An electron around a charged core in a spherical shell: local-energy bounds

In effective atomic units, H = −½∇² − 1/r acts in the 3D continuum region 0.5 < r < 1.5, with ψ = 0 on both walls. Bound E, the lowest level with ℓ = 0, from both sides. Levels are counted within that sector.

Bounds, including intermediate ones, are rounded outwards (lower ones down, upper ones up). Gaps and shortfalls come from the printed numbers.

Since −1/r ≥ −2, and the lowest level without it is at least 4.934, E ≥ 2.934. Removing the walls at r = 0.5 and 1.5 lowers every level, to the Coulomb level n = 1, so E ≥ −1²/(2·1²) = −0.5000. A share 0.32 of the kinetic energy holds −1/r above its level n = 1, −0.5/0.32. The other 0.68 sees the empty cavity, whose lowest level exceeds 4.934, so E ≥ 0.68·4.934 − 0.5/0.32 ≥ 1.792.

Put r = 0.5 + x and write the radial function as f(x)/r. On 0 < x < 1,
  Hf = [−(1 + 2x)f″ − 4f]/(2 + 4x).
The boundary conditions are f(0) = 0 and f(1) = 0. If f > 0 inside, E lies between the extremes of the local energy e = Hf/f (Barta). For e to stay finite, f needs f″(0) = 0 and f″(1) = 0.

Degree 4 allows:
  f = x(1 − x)(1 + x − x²) = x − 2x³ + x⁴,
  f′ = 1 − 6x² + 4x³,
  f″ = −12x + 12x²,
  (2 + 4x)·Hf = 8x + 12x² − 16x³ − 4x⁴,
  e = (4 + 10x + 2x²)/(1 + 3x + x² − 2x³).
Expand both polynomials in x^j(1 − x)^(3 − j):
j | numerator | denominator | ratio
0 | 4 | 1 | 4.00
1 | 22 | 6 | 3.67
2 | 34 | 10 | 3.40
3 | 16 | 3 | 5.33
The denominators are positive, so f has no other zero and e is a weighted mean of the ratios. Rows 2 and 3, rounded outwards, prove 3.40 ≤ E ≤ 5.34.

Degree 8 does better:
  f = x(1 − x)(91 + 91x − 88x² − 28x³ + 12x⁴ + 13x⁵ − 5x⁶) = 91x − 179x³ + 60x⁴ + 40x⁵ + x⁶ − 18x⁷ + 5x⁸,
  f′ = 91 − 537x² + 240x³ + 200x⁴ + 6x⁵ − 126x⁶ + 40x⁷,
  f″ = −1074x + 720x² + 800x³ + 30x⁴ − 756x⁵ + 280x⁶,
  (2 + 4x)·Hf = 710x + 1428x² − 1524x³ − 1870x⁴ + 536x⁵ + 1228x⁶ − 488x⁷ − 20x⁸,
  e = (355 + 1069x + 307x² − 628x³ − 360x⁴ + 254x⁵ + 10x⁶)/(91 + 273x + 94x² − 204x³ − 44x⁴ + 37x⁵ + 21x⁶ − 10x⁷).
Expand both polynomials in x^j(1 − x)^(7 − j):
j | numerator | denominator | ratio
0 | 355 | 91 | 3.9011
1 | 3554 | 910 | 3.9055
2 | 14176 | 3643 | 3.8913
3 | 29367 | 7546 | 3.8917
4 | 34003 | 8725 | 3.8972
5 | 21966 | 5627 | 3.9037
6 | 7360 | 1892 | 3.8901
7 | 1007 | 258 | 3.9031
Rows 6 and 1, rounded outwards, prove 3.8900 ≤ E ≤ 3.9055. Subdivision sharpens that to 3.8953 ≤ E ≤ 3.9032, with e least near x = 0.37.

The next level in the sector is Δ ≈ 14.8 higher. Polynomials fitted to flatten e about a numerical solution's energy, checked exactly, give:
degree | lower | upper | gap/Δ | seconds
6 | 3.874 | 3.920 | 0.0031 | 0.008
8 | 3.8952 | 3.8979 | 1.8e-4 | 0.01
10 | 3.89651 | 3.89667 | 1.1e-5 | 0.01
12 | 3.896586 | 3.896598 | 8.1e-7 | 0.03

At E ≈ 3.897 the eigenfunction's series begins x − 1.97x³ + 0.667x⁴ + 0.359x⁵, and f/91 begins x − 1.97x³ + 0.659x⁴ + 0.440x⁵. The printed f of degree 8 has ⟨r⟩ ≈ 0.9952, against 0.9952 for the eigenfunction (both uncertified). Its bounds are 5.3e-4 Δ apart, while its mean energy is only 1.6e-9 Δ above E (from unrounded values). The comparison bounds fall short of the best upper bound by 0.065 Δ (potential's minimum), 0.30 Δ (free atom) and 0.14 Δ (shared kinetic energy).

Local-energy bounds on the lowest level at four values of ℓ:
ℓ | lower | upper
0 | 3.896 | 3.897
1 | 5.008 | 5.009
2 | 7.160 | 7.161
3 | 10.227 | 10.228
So E lies below every level of ℓ = 1, 2 and 3.